Thermal correlation of the spin-½ XXZ model on the sawtooth chain at T = 16

The infinite sawtooth chain has sites A and B in each cell (x). With a bare letter meaning cell 0, the bonds of type 1 are the translates of A–B and A–B(−1); those of type 2 are the translates of A–A(1). Each site has Pauli matrices X, Y, Z, and H is the sum of XᵢXⱼ + YᵢYⱼ + 3 ZᵢZⱼ over bonds of type 1 and 2 XᵢXⱼ + 2 YᵢYⱼ + 6 ZᵢZⱼ over bonds of type 2. Bound ⟨Z₁Z₂⟩, where spin 1 is on A and spin 2 is on A(1), in any equilibrium state at temperature T = 16 that has all of H's symmetries.

Bounds are rounded outwards (lower ones down, upper ones up), unless marked "about". Gaps come from the printed numbers.

In equilibrium no local operator a can lower the free energy, which gives the energy–entropy balance ⟨a†[H,a]⟩/T ≥ ⟨a†a⟩ ln(⟨a†a⟩/⟨aa†⟩). The right side is convex, and so at least its tangent (1 + t)⟨a†a⟩ − c⟨aa†⟩ whenever c ≥ eᵗ.

Number the nearby sites 3 = B, 4 = B(−1), 5 = A(−1), 6 = B(1), 7 = A(2). Then [H, X₁] = −2iZ₁Y₃ + 6iY₁Z₃ − 2iZ₁Y₄ + 6iY₁Z₄ − 4iZ₁Y₂ − 4iZ₁Y₅ + 12iY₁Z₂ + 12iY₁Z₅ and [H, Z₁] = −2iY₁X₃ + 2iX₁Y₃ − 2iY₁X₄ + 2iX₁Y₄ − 4iY₁X₂ − 4iY₁X₅ + 4iX₁Y₂ + 4iX₁Y₅, and so on. Symmetry, with complex conjugation, reduces the averages needed below to m₁ = ⟨Z₁Z₂⟩, m₂ = ⟨X₁X₂⟩, m₃ = ⟨X₁X₃⟩, m₄ = ⟨Z₁Z₃⟩, m₅ = ⟨Z₂Z₄⟩, m₆ = ⟨Z₂Z₅⟩, m₇ = ⟨X₂X₄⟩ and m₈ = ⟨X₂X₅⟩. Each inequality is scaled to whole numbers.

For a lower bound:
a = X₁X₂ − Y₁Y₂ has ⟨a†a⟩ = 2 + 2m₁, ⟨aa†⟩ = 2 + 2m₁ and ⟨a†[H,a]⟩ = −48m₁ − 16m₂ − 16m₃ − 72m₄ − 24m₅ − 48m₆, and with t = 0, c = 1 gives −6m₁ − 2m₂ − 2m₃ − 9m₄ − 3m₅ − 6m₆ ≥ 0.
a = X₂ + X₁ + iY₁Z₂ + iZ₁Y₂ has ⟨a†a⟩ = 4 − 4m₁ + 8m₂, ⟨aa†⟩ = 4 + 4m₁ and ⟨a†[H,a]⟩ = 32 − 80m₁ + 32m₂ − 48m₃ − 24m₄ + 24m₅ + 48m₆ − 16m₇ − 32m₈, and with t = 3/2, c = 9/2 gives 20 + 46m₁ − 36m₂ − 6m₃ − 3m₄ + 3m₅ + 6m₆ − 2m₇ − 4m₈ ≥ 0.
a = X₂ − X₁ − iY₁Z₂ + iZ₁Y₂ has ⟨a†a⟩ = 4 − 4m₁ − 8m₂, ⟨aa†⟩ = 4 + 4m₁ and ⟨a†[H,a]⟩ = 64 − 112m₁ − 160m₂ − 16m₃ − 24m₄ + 24m₅ + 48m₆ + 16m₇ + 32m₈, and with t = 2, c = 15/2 gives 44 + 70m₁ + 28m₂ − 2m₃ − 3m₄ + 3m₅ + 6m₆ + 2m₇ + 4m₈ ≥ 0.
The positive operator (1 + Z₂Z₃)(1 + Z₁Z₃) gives 1 + m₁ + 2m₄ ≥ 0.
The positive operator (1 + X₂X₃)(1 + X₁X₃) gives 1 + m₂ + 2m₃ ≥ 0.
Added with weights 9, 4, 5, 54, 26, these make 380 + 534m₁ + 4m₂ + 2m₇ + 4m₈ ≥ 0. As no m exceeds 1 in size, m₁ ≥ −65/89, about −0.730.

For an upper bound:
a = X₁X₂ + Y₁Y₂ has ⟨a†a⟩ = 2 − 2m₁, ⟨aa†⟩ = 2 − 2m₁ and ⟨a†[H,a]⟩ = −48m₁ − 16m₂ − 16m₃ − 24m₄ + 24m₅ + 48m₆, and with t = 0, c = 1 gives −6m₁ − 2m₂ − 2m₃ − 3m₄ + 3m₅ + 6m₆ ≥ 0.
a = X₂ − X₁ + iY₁Z₂ − iZ₁Y₂ has ⟨a†a⟩ = 4 + 4m₁, ⟨aa†⟩ = 4 − 4m₁ − 8m₂ and ⟨a†[H,a]⟩ = −64 − 112m₁ − 32m₂ − 32m₃ − 72m₄ − 24m₅ − 48m₆, and with t = 0, c = 1 gives −8 − 30m₁ − 20m₂ − 4m₃ − 9m₄ − 3m₅ − 6m₆ ≥ 0.
a = X₂ + X₁ − iY₁Z₂ − iZ₁Y₂ has ⟨a†a⟩ = 4 + 4m₁, ⟨aa†⟩ = 4 − 4m₁ + 8m₂ and ⟨a†[H,a]⟩ = −32 − 80m₁ − 32m₂ − 32m₃ − 72m₄ − 24m₅ − 48m₆, and with t = 1/2, c = 5/3 gives −8 − 106m₁ + 68m₂ − 12m₃ − 27m₄ − 9m₅ − 18m₆ ≥ 0.
The positive operator (1 + Z₂Z₃)(1 + Z₁Z₃) gives 1 + m₁ + 2m₄ ≥ 0.
The positive operator (1 + X₂X₃)(1 + X₁X₃) gives 1 + m₂ + 2m₃ ≥ 0.
Added with weights 20, 11, 3, 118, 59, these make 65 − 650m₁ + 3m₂ − 2m₃ − 4m₄ ≥ 0. As no m exceeds 1 in size, m₁ ≤ 37/325, about 0.114.

Imposing this for every a on k connected sites, at 12 equally spaced t up to ±1.375, with stationarity and positive density matrices on k + 1 sites, is a semidefinite program. Gaps are relative to the size of a 14-site cluster's uncertified −0.33.
k | shapes of k sites | unknown averages | m₁ ≥ | m₁ ≤ | gap | time
1 | 2 | 4 | −1.000 | 0.719 | 521% | 0.2 s
2 | 2 | 10 | −0.701 | −0.050 | 197% | 0.3 s
3 | 4 | 67 | −0.534 | −0.164 | 112% | 4 s

At k = 3, the range is [−1.000, 1.000] without the balance inequalities, [−0.951, −0.134] with only the negative t, [−0.534, −0.146] with only the positive t, and [−0.573, −0.161] with four t up to ±1.125. Leaving out stationarity gives [−0.536, −0.164]. At other temperatures, with the t spaced to suit, it is [−0.105, −0.080] at T = 64, [−0.236, −0.130] at T = 32, [−0.881, −0.131] at T = 8 and [−0.956, −0.070] at T = 4.